Glauber dynamics of the Ising model with mixed couplings in a field on the three-leg tube

Every site of the three-leg tube (each site has 2 leg bonds and 2 rung bonds) has a spin + or −. A configuration's weight has a factor 5/6 per leg bond with equal spins, 5/3 per rung bond with equal spins and 2 per +. At rate 1 each site is redrawn given the rest. Bound the generator's least nonzero decay rate Δ, for all large periodic systems whose length is a multiple of 6 cells.

All bounds and ranges are rounded outwards (lower limits down, upper ones up). The percentage width comes from the printed bounds.

Dobrushin's bound. A one-site difference between two coupled copies heals at rate 1. It spreads to a neighbour no faster than its influence, the total variation by which it changes that neighbour's law. So Δ ≥ 1 − Σ influence. Throughout, outside neighbours are treated as independent, even if shared or adjacent, which only adds cases. A site's law, as one neighbour (the partner) changes, with one row for each value of its odds:
other neighbours | odds +:− without the partner | P(+) if the partner is +, − | influence (decimals rounded up)
leg bond:
leg +, rung ++ | 125:27 | 625/787, 50/59 | 0.0534
leg +, rung +− | 5:3 | 25/43, 2/3 | 11/129
leg +, rung −− | 3:5 | 1/3, 18/43 | 11/129
leg −, rung ++ | 20:3 | 50/59, 8/9 | 22/531
leg −, rung +− | 12:5 | 2/3, 72/97 | 22/291
leg −, rung −− | 108:125 | 18/43, 648/1273 | 0.0905
rung bond:
leg ++, rung + | 125:54 | 625/787, 25/43 | 0.2128
leg ++, rung − | 5:6 | 25/43, 1/3 | 32/129
leg +−, rung + | 10:3 | 50/59, 2/3 | 32/177
leg +−, rung − | 6:5 | 2/3, 18/43 | 32/129
leg −−, rung + | 24:5 | 8/9, 72/97 | 128/873
leg −−, rung − | 216:125 | 72/97, 648/1273 | 0.2333
With the largest influences rounded up, 1 − (2·0.0905 + 2·32/129) gives Δ ≥ 0.322.

Pairs. Minus the generator is a sum H of projectors hₓ = 1 − (conditional average over site x), which commute unless adjacent, so H² ≥ H + Σ{h,h′} over bonds. Also {h,h′} ≥ −c(h + h′), with c the two sites' maximal correlation given the rest. The largest distinct values:
bond | their odds without each other | joint weights | c²
leg | 108:125, 108:125 | [[11664,16200], [16200,15625]] | 0.00818
rung | 5:6, 5:6 | [[25,18], [18,36]] | 576²/(43·54·43·54) = 1024/16641
So the largest c on each bond equals the largest influence, and this gains nothing on Dobrushin.

The coefficient of h may depend on the other sites, which h leaves alone. An exact check shows {h,h′} + ah + a′h′ ≥ 0 with these a, listed by the site's odds without its partner, for partner +, −:
leg bond: 125:27 → 0.05, 0.09; 5:3 → 0.07, 0.12; 20:3 → 0.04, 0.08; 12:5 → 0.07, 0.12; 108:125 → 0.07, 0.12; 3:5 → 0.06, 0.11
rung bond: 125:54 → 0.25, 0.17; 216:125 → 0.28, 0.18; 5:6 → 0.29, 0.24; 10:3 → 0.23, 0.13; 6:5 → 0.29, 0.22; 24:5 → 0.23, 0.08
Over its bonds, a site's a add up, for example, to 2·0.05 + 2·0.25 = 0.6 amid leg ++, rung ++; 2·0.07 + 0.17 + 0.29 = 0.6 amid leg ++, rung +−; 0.09 + 0.04 + 2·0.23 = 0.59 amid leg +−, rung ++; 0.12 + 0.07 + 0.13 + 0.29 = 0.61 amid leg +−, rung +−; 2·0.06 + 2·0.24 = 0.6 amid leg ++, rung −−; 0.07 + 0.11 + 2·0.22 = 0.62 amid leg +−, rung −−; 2·0.12 + 0.28 + 0.08 = 0.6 amid leg −−, rung +−. The largest possible sum is 0.62, so Δ ≥ 0.38.

Clusters. A semidefinite program shares the products in H² among the bonds and the connected sets of k sites, so that each set's Σb{h,h′} + Σah is ≥ 0 for every boundary. Then Δ ≥ 1 − Σa, summed over the sets that contain a site.
k | shapes | boundary cases | Δ ≥ (each a constant) | Δ ≥ (each a depends on the neighbours) | unknowns in the latter | seconds
2 | 2 | 42 | 0.323 | 0.415 | 24 | 0.1
3 | 3 | 259 | 0.368 | 0.432 | 100 | 0.9
4 | 7 | 1645 | 0.392 | 0.4365 | 273 | 33
Without the positive products of non-neighbours, k = 4 gives 0.434.

Upper bound. Δ ≤ ⟨H²⟩/⟨H⟩ for any test function. Take Σεₓuₓ, with u = 1, −1 on +, − and ε changing sign across leg bonds only. With dₓ = hₓuₓ, the ratio is 1 + 2Σ_bonds Re(ε*ε′)⟨dd′⟩/Σ_sites |ε|²⟨d²⟩. Each average lies between its extremes over all boundary conditions of a surrounding patch:
patch | ⟨d²⟩ | ⟨dd′⟩ leg | ⟨dd′⟩ rung | Δ ≤
8 sites (0.03 s) | 0.679 to 0.762 | 0.0389 to 0.0505 | −0.168 to −0.139 | 0.534
10 sites (0.03 s) | 0.719 to 0.748 | 0.0423 to 0.0494 | −0.163 to −0.152 | 0.481
14 sites (0.06 s) | 0.723 to 0.735 | 0.0463 to 0.0479 | −0.158 to −0.154 | 0.455
20 sites (2 s) | 0.727 to 0.729 | 0.0466 to 0.0469 | −0.156 to −0.1555 | 0.4456
Per cell, the last is 1 + (−6·0.0466 − 6·0.1555)/(3·0.729). So 0.4365 ≤ Δ ≤ 0.4456, a width of 2.0% of the upper bound.